Ground-state bootstrap of two planar rotors with nematic coupling

The angles φⱼ have period 2π, and nⱼ = −i ∂/∂φⱼ has no cut-off. H = n₁² + 0.5n₂² + V, with
  V = 0.5 cos(φ₁ − φ₂) − 6 cos 2φ₂ − cos(2φ₁ − 2φ₂).
Bound the ground energy E₀ on both sides.

Bounds are rounded outwards (lower ones down, upper ones up). Gaps and growth factors come from the printed numbers.

The ground state is invariant under (φ₁, φ₂) → (−φ₁, −φ₂) and (φ₁, φ₂) → (φ₁ + π, φ₂ + π). For an angle θ, write i[H, θ] = 2κm with [θ, m] = i, and V′ = i[m, V]. The stationarity of m sin tθ is the recursion 2κt⟨m cos tθ m⟩ = ⟨V′ sin tθ⟩ − ½κt³⟨cos tθ⟩. For instance, at t = 1:
  θ = 2φ₁ − 2φ₂: κ = 6, m = (2n₁ − n₂)/6, V′ = −0.25 sin(φ₁ − φ₂) − 2 sin 2φ₂ + sin(2φ₁ − 2φ₂)
    ⟨m cos θ m⟩ = (4 + 8⟨cos 2φ₁⟩ − ⟨cos(φ₁ − φ₂)⟩ − 24⟨cos(2φ₁ − 2φ₂)⟩ + ⟨cos(3φ₁ − 3φ₂)⟩ − 8⟨cos(2φ₁ − 4φ₂)⟩ − 4⟨cos(4φ₁ − 4φ₂)⟩)/96
  θ = φ₁ − φ₂: κ = 1.5, m = (2n₁ − n₂)/3, V′ = −0.5 sin(φ₁ − φ₂) − 4 sin 2φ₂ + 2 sin(2φ₁ − 2φ₂)
    ⟨m cos θ m⟩ = (−1 + 8⟨cos(φ₁ + φ₂)⟩ + ⟨cos(φ₁ − φ₂)⟩ + ⟨cos(2φ₁ − 2φ₂)⟩ − 8⟨cos(φ₁ − 3φ₂)⟩ − 4⟨cos(3φ₁ − 3φ₂)⟩)/12
  θ = 2φ₂: κ = 2, m = 0.5n₂, V′ = 0.25 sin(φ₁ − φ₂) + 6 sin 2φ₂ − sin(2φ₁ − 2φ₂)
    ⟨m cos θ m⟩ = (24 + 4⟨cos 2φ₁⟩ − ⟨cos(φ₁ + φ₂)⟩ − 8⟨cos 2φ₂⟩ + ⟨cos(φ₁ − 3φ₂)⟩ − 24⟨cos 4φ₂⟩ − 4⟨cos(2φ₁ − 4φ₂)⟩)/32

For a real periodic F, H is the local energy ε = (H exp F)/exp F plus a positive form in the operators ∂ⱼ − ∂ⱼF. Take
  F = −0.4 cos(φ₁ − φ₂) + cos 2φ₂ + 0.1 cos(2φ₁ − 2φ₂)
  ∂₁F = 0.4 sin(φ₁ − φ₂) − 0.2 sin(2φ₁ − 2φ₂)
  ∂₂F = −0.4 sin(φ₁ − φ₂) − 2 sin 2φ₂ + 0.2 sin(2φ₁ − 2φ₂)
  ε = −1.15 − 0.2 cos 2φ₁ + 0.4 cos(φ₁ + φ₂) + 0.02 cos(φ₁ − φ₂) − 4 cos 2φ₂ − 0.28 cos(2φ₁ − 2φ₂) − 0.4 cos(φ₁ − 3φ₂) + cos 4φ₂ − 0.12 cos(3φ₁ − 3φ₂) + 0.2 cos(2φ₁ − 4φ₂) + 0.03 cos(4φ₁ − 4φ₂)
A sum of squares proves ε ≥ −4.8, so E₀ ≥ −4.8. With more harmonics,
  F = −0.18 cos(φ₁ + φ₂) − 0.31 cos(φ₁ − φ₂) + 1.31 cos 2φ₂ + 0.11 cos(2φ₁ − 2φ₂) + 0.05 cos(φ₁ − 3φ₂) − 0.06 cos 4φ₂
  ε = −1.87005 − 0.2603 cos 2φ₁ + 0.1266 cos(φ₁ + φ₂) + 0.1766 cos(φ₁ − φ₂) − 3.05475 cos 2φ₂ − 0.0198 cos(3φ₁ − φ₂) + 0.0507 cos(2φ₁ + 2φ₂) − 0.263425 cos(2φ₁ − 2φ₂) − 0.273 cos(φ₁ + 3φ₂) − 0.1329 cos(φ₁ − 3φ₂) + 1.2316 cos 4φ₂ − 0.1023 cos(3φ₁ − 3φ₂) + 0.24945 cos(2φ₁ − 4φ₂) + 0.0216 cos(φ₁ + 5φ₂) + 0.2337 cos(φ₁ − 5φ₂) − 0.3144 cos 6φ₂ + 0.0363 cos(4φ₁ − 4φ₂) + 0.0275 cos(3φ₁ − 5φ₂) − 0.019525 cos(2φ₁ − 6φ₂) − 0.018 cos(φ₁ − 7φ₂) + 0.0144 cos 8φ₂
Now ε ≥ −4.27, so E₀ ≥ −4.27.

At level L, an operator O combines products of up to L of V's exponentials, and of up to L − 1 with one nⱼ. Every state has ⟨O†O⟩ ≥ 0, and the ground state is stationary and has ⟨O†[H, O]⟩ ≥ 0 too. The least and greatest ⟨H⟩ that they allow bound E₀, by exactly checked semidefinite duals. The gap is from the lower bound to the best trial energy, relative to the zero-point energy, E₀ − min V ≈ 3.55.

L | operators | lower, from ⟨O†O⟩ alone | lower | upper | gap | seconds
1 | 9 | −4.34 | −4.21 | none | 0.072 | 0.05
2 | 35 | −3.971 | −3.9576 | −2.74 | 0.0013 | 0.4
3 | 85 | −3.9563 | −3.95296 | −3.47 | 3.7×10⁻⁵ | 7

Trial states give E₀ ≤ −3.924 (a product state) and E₀ ≤ −3.95283 (all |nⱼ| ≤ 15). With constraints left out at level 2:

restriction | lower | distance from the best trial energy grows by
no exponential multiplies an nⱼ | −4.003 | ×11
⟨O†[H, O]⟩ ≥ 0 only at level 1, stationarity kept | −3.970 | ×3.6
no product of two exponentials | −3.983 | ×6.3
no new operator uses 2φ₁ − 2φ₂ | −3.974 | ×4.4
no new operator uses φ₁ − φ₂ | −3.979 | ×5.5

The constraints bound other means too. The last two columns are uncertified.

mean of | certified at level 2, with ⟨H⟩ ≤ the trial energy | an optimum of ⟨O†O⟩ ≥ 0 at level 1 | product state
cos(2φ₁ − 2φ₂) | [0.255, 0.276] | 0.42 | 0.22
cos(φ₁ − φ₂) | [−0.617, −0.521] | −0.51 | −0.55
cos 2φ₂ | [0.7954, 0.7999] | 0.80 | 0.80
n₁² | [0.238, 0.300] | 0.25 | 0.26
n₁n₂ | [−0.100, −0.080] | −0.054 | 0 within 10⁻⁴
n₂² | [2.212, 2.266] | 1.78 | 2.25

The harmonic approximation min V + ½Σω, with min V ≈ −7.5 and ω ≈ 2.67, 5.51, gives −3.41, which is provably too high.